An expectation value from energy bounds for a particle on the 4-sphere

(a) A particle on the unit 4-sphere has H = −∇² + V with V = −16 cos θ + cos²θ (ħ²/2m = 1), where θ is the angle from a pole. E₀ is its lowest energy. Enclose ⟨cos²θ⟩₀, the average in the eigenstate of energy E₀.
(b) As in (a), with V = −16 cos θ + 10 cos²θ.

Bounds are rounded outwards (lower ones down, upper ones up). Gaps and percentages come from the rounded numbers as printed.

(a) The ground state has no node, so work among functions of θ alone. Here ∇²ψ = ψ″ + 3ψ′ cot θ, with weight sin³θ. With c = cos θ ∈ [−1, 1], V = c² − 16c.

If H + λO ≥ e, then E₀ + λ⟨O⟩₀ ≥ e. With an upper bound on E₀, each sign of λ bounds ⟨O⟩₀ from one side. Here O = c². Take ψ = 1 + 4c + 4c², so that ψ′ = (−8c − 4) sin θ. Averaging over the normalized measure, ⟨cⁿ⁺²⟩/⟨cⁿ⟩ = (n + 1)/(n + 5) and odd moments vanish, so ⟨c²⟩ = 1/5, ⟨c⁴⟩ = 3/35 and ⟨c⁶⟩ = 1/21. Then
  norm = ⟨16c⁴ + 32c³ + 24c² + 8c + 1⟩ = 48/35 + 24/5 + 1 = 251/35
  kinetic = ⟨−64c⁴ − 64c³ + 48c² + 64c + 16⟩ = −192/35 + 48/5 + 16 = 704/35
  potential = ⟨16c⁶ − 224c⁵ − 488c⁴ − 376c³ − 127c² − 16c⟩ = 16/21 − 1464/35 − 127/5 = −997/15
and E₀ ≤ (704/35 − 997/15)/(251/35) = −4867/753 < −6.46. That decimal is used below.

For real W(θ), integrating ‖ψ′ + Wψ‖² by parts gives H = A†A + U, with A = d/dθ + W and U = V + div W − W², where div W = W′ + 3W cot θ. As A†A ≥ 0, H ≥ inf U, and a number lies under U if the difference can be written with no negative term.

With λ = 5, V becomes 6c² − 16c. For W = (9/4 − 9c/10) sin θ,
  div W = −9c²/2 + 9c + 9/10 and W² = −81c⁴/100 + 81c³/20 − 1701c²/400 − 81c/20 + 81/16
  U = 81c⁴/100 − 81c³/20 + 2301c²/400 − 59c/20 − 333/80
  U + 14/3 = (c − 5/12)²[(1 − c)(513/200 − 81c/100) + 945/5056] + (15/316)(c − 179/240)² ≥ 0
so H + 5O ≥ −14/3 > −4.667. Hence ⟨O⟩₀ ≥ (−14/3 + 6.46)/5 = 269/750 > 0.358.

With λ = −5, V becomes −4c² − 16c. For W = (11/4) sin θ,
  div W = 11c and W² = 121/16 − 121c²/16
  U = 57c²/16 − 5c − 121/16
  U + 28/3 = 57c²/16 − 5c + 85/48 = (57/16)(c − 40/57)² + 5/304 ≥ 0
so H − 5O ≥ −28/3 > −9.334. Hence ⟨O⟩₀ ≤ (−28/3 + 6.46)/(−5) = 431/750 < 0.575.

So 0.358 ≤ ⟨cos²θ⟩₀ ≤ 0.575, a gap of 85% of the observable's standard deviation (0.255). Numerically (uncertified) ⟨cos²θ⟩₀ ≈ 0.4606. On the same scale the lower bound misses it by 40%, and the upper by 45%.

(b) With c = cos θ ∈ [−1, 1], V = 10c² − 16c.

Take ψ = 1 + 13c/6 + 7c²/6, so that ψ′ = (−7c/3 − 13/6) sin θ. Averaging over the normalized measure, ⟨cⁿ⁺²⟩/⟨cⁿ⟩ = (n + 1)/(n + 5) and odd moments vanish, so ⟨c²⟩ = 1/5, ⟨c⁴⟩ = 3/35 and ⟨c⁶⟩ = 1/21. Then
  norm = ⟨49c⁴/36 + 91c³/18 + 253c²/36 + 13c/3 + 1⟩ = 7/60 + 253/180 + 1 = 227/90
  kinetic = ⟨−49c⁴/9 − 91c³/9 + 3c²/4 + 91c/9 + 169/36⟩ = −7/15 + 3/20 + 169/36 = 197/45
  potential = ⟨245c⁶/18 + 259c⁵/9 − 191c⁴/18 − 622c³/9 − 178c²/3 − 16c⟩ = 35/54 − 191/210 − 178/15 = −11461/945
and E₀ ≤ (197/45 − 11461/945)/(227/90) = −14648/4767 < −3.0727. That decimal is used below.

With λ = 2, V becomes 12c² − 16c. For W = (6c²/25 − 47c/25 + 52/25) sin θ,
  div W = 36c³/25 − 47c²/5 + 196c/25 + 47/25 and W² = −36c⁶/625 + 564c⁵/625 − 2797c⁴/625 + 4324c³/625 + 129c²/625 − 4888c/625 + 2704/625
  U = 36c⁶/625 − 564c⁵/625 + 2797c⁴/625 − 3424c³/625 + 1496c²/625 − 212c/625 − 1529/625
  U + 37/15 = (c − 2/3)²[(20402/8125)(c − 13/101)² + c²(1 − c)(96/125 − 36c/625) + 567c²/8125] + (2/1125)(c + 1)² ≥ 0
so H + 2O ≥ −37/15 > −2.467. Hence ⟨O⟩₀ ≥ (−37/15 + 3.0727)/2 = 18181/60000 > 0.303.

With λ = −2, V becomes 8c² − 16c. For W = (43/20 − 9c/8) sin θ,
  div W = −45c²/8 + 43c/5 + 9/8 and W² = −81c⁴/64 + 387c³/80 − 5371c²/1600 − 387c/80 + 1849/400
  U = 81c⁴/64 − 387c³/80 + 9171c²/1600 − 41c/16 − 1399/400
  U + 39/10 = (1 − c)[(c − 2/5)²(779/320 − 81c/64) + (1/8)(c − 1/25)² + 8/625] ≥ 0
so H − 2O ≥ −39/10 = −3.9. Hence ⟨O⟩₀ ≤ (−39/10 + 3.0727)/(−2) = 8273/20000 < 0.414.

So 0.303 ≤ ⟨cos²θ⟩₀ ≤ 0.414, a gap of 44% of the observable's standard deviation (0.251). Numerically (uncertified) ⟨cos²θ⟩₀ ≈ 0.3416. On the same scale the lower bound misses it by 15%, and the upper by 29%.